A donor in a parabolic wire

The confinement has ω_x = 0.75 and ω_y = 0.75. In effective atomic units and without spin, H = ½p² + (9/32)x² + (9/32)y² − 1/r. Enclose E, the lowest level with L_z = m = 1 and odd parity under z → −z, in the 3D continuum.

Bounds, including intermediate ones, are rounded outwards (lower ones down, upper ones up). Gaps and percentages come from the printed numbers.

Expanded, H = H₀ − 1/r with H₀ = ½p² + (9/32)ρ², where ρ² = x² + y². Its transverse frequency is 0.75. Its spectrum in the sector starts at E₀ = 2·0.75 = 1.5.

Dropping the harmonic terms leaves the Coulomb level n = 3, so E ≥ −1/18. The tangent (9/32)ρ² ≥ 0.7415 − 0.48875/ρ² turns |m| = 1 into 0.15 and n into 2.15, so E ≥ 0.6333. Giving 0.125p² to the attraction puts its level n = 3 at −(1/18)/0.25. Then H₀ − 0.125p² starts at 1.5·√0.75 ≥ 1.2990. Together, E ≥ 1.0767. From above, the trial function r² e^(−λr) with nℓ = 3d has ⟨H⟩ = 0.5λ² − (1/3)λ + 2.25/λ², and λ = 1.5 gives E ≤ 1.625.

To prove E ≥ ε, show that H − ε has no negative eigenvalue. For a share t of the kinetic energy, write H − ε = [t(p² + λ²)/2 − 1/r] + W. The bracket is diagonal in the Sturmians, which are Coulomb functions with the common exponent λ and ⟨1/r⟩ = 1. Its entries are tλn − 1, with n = radial nodes + ℓ + 1, so only the first few are negative. If W ≥ 0, then W ≥ WP(PWP)⁻¹PW for any projector P (Aronszajn), and with P on a few Sturmians that leaves a finite matrix. For one function φ, with w = ⟨s, Wφ⟩ on each Sturmian s, the determinant changes sign, so that one negative eigenvalue is lifted, if ⟨φ, Wφ⟩ + Σw²/(tλn − 1) < 0. Sturmians left out of a table have w = 0.

Take t = 0.15, λ = 1.8 and ε = 1.12. Then H₀ − 0.075p² starts at 1.5·√0.85 ≥ 1.3829. That is at least ε + tλ²/2 = 1.363, so W ≥ 0. For the single Sturmian φ with nℓ = 3d,
  Wφ = [4.59/r − 2.74 + (9/32)ρ²]φ.
The table has each operator's element between s and φ at λ = 1. By scaling, w is their sum with the weights −2.74/1.8 ≈ −1.5222 and 0.28125/1.8³ ≈ 0.048225, plus 4.59 for s = φ.
s (nℓ) | overlap | ρ² | w | tλn − 1 | w²/(tλn − 1)
3d | 3 | 24 | 1.181 | −0.19 | −7.341
4d | −√6/2 | −12√6 | 0.4468 | 0.08 | 2.495
5d | 0 | 24√21/7 | 0.7577 | 0.35 | 1.640
5g | 0 | −30√14/7 | −0.7733 | 0.35 | 1.709
6d | 0 | −6√14/7 | −0.1547 | 0.62 | 0.03860
6g | 0 | 6√35/7 | 0.2445 | 0.62 | 0.09642
The last column and ⟨φ, Wφ⟩ = 1.181 add up to −0.18 < 0. That lifts the bracket's only negative entry, so E ≥ 1.12.

Now P takes all Sturmians with n ≤ N. The upper bound is Rayleigh–Ritz's in the same shells, with its own λ, and both are checked in interval arithmetic.
N | functions | λ | t | lower | upper | gap/binding | seconds, given λ
3 | 1 | 1.7 | 0.16 | 1.14 | 1.63 | 2.1 | 0.02
4 | 2 | 2.2 | 0.11 | 1.14 | 1.54 | 1.7 | 0.02
5 | 4 | 1.8 | 0.13 | 1.188 | 1.38 | 0.84 | 0.02
7 | 9 | 2 | 0.098 | 1.226 | 1.311 | 0.37 | 0.02
9 | 16 | 2 | 0.092 | 1.245 | 1.288 | 0.19 | 0.02
12 | 30 | 2 | 0.086 | 1.260 | 1.2777 | 0.077 | 0.02
16 | 56 | 2 | 0.083 | 1.2679 | 1.2725 | 0.020 | 0.02
22 | 110 | 2.5 | 0.058 | 1.27079 | 1.27125 | 0.0020 | 0.05
30 | 210 | 2.5 | 0.058 | 1.271118 | 1.2711439 | 1.1e-4 | 0.1
42 | 420 | 3 | 0.043 | 1.27113948 | 1.271139819 | 1.5e-6 | 0.4
53 | 676 | 3 | 0.043 | 1.2711397788 | 1.2711397856 | 3.0e-8 | 1
The binding energy obeys 0.2288602144 ≤ E₀ − E ≤ 0.2288602212, and relative gaps use its lower end. The earlier lower bounds fall short of the best upper one by 580% (free atom), 279% (tangent), 85% (shared kinetic energy) and 66% (one-function projection).

Keeping only the lowest angular momenta, at N = 30 and the same λ, with t searched afresh:
max ℓ | its weight in ψ at N = 53 (uncertified) | lower | upper
2 | 0.5981 | 1.13 | 1.52
4 | 0.2607 | 1.198 | 1.355
6 | 0.0929 | 1.233 | 1.306
8 | 0.0317 | 1.251 | 1.286
10 | 0.0108 | 1.260 | 1.2776

The best Ritz function's moments (uncertified), with the first trial's in brackets, are ⟨1/r⟩ ≈ 0.345 (0.500), ⟨ρ²⟩ ≈ 2.57 (3.56) and ⟨z²⟩ ≈ 10.9 (2.67).

Varying a factor on the confining frequencies:
factor | E₀ | binding at least | at most
0.3 | 0.45 | 0.16636 | 0.16637
0.7 | 1.05 | 0.20919 | 0.20920
1 | 1.5 | 0.22886 | 0.22887
1.4 | 2.1 | 0.24805 | 0.24806

The sector's lowest level of H + gρ² is concave in g, and its slope is the mean ⟨ρ²⟩. So the chords between lower bounds at ±g and E ≤ 1.2711397856 enclose that mean.
g | lower at g | lower at −g | mean ≥ | ≤
0.08 | 1.4640617704 | 1.0493252752 | 2.41 | 2.78
0.008 | 1.2915345814 | 1.2504631341 | 2.549 | 2.585
0.0008 | 1.2731917482 | 1.2690849917 | 2.5649 | 2.5685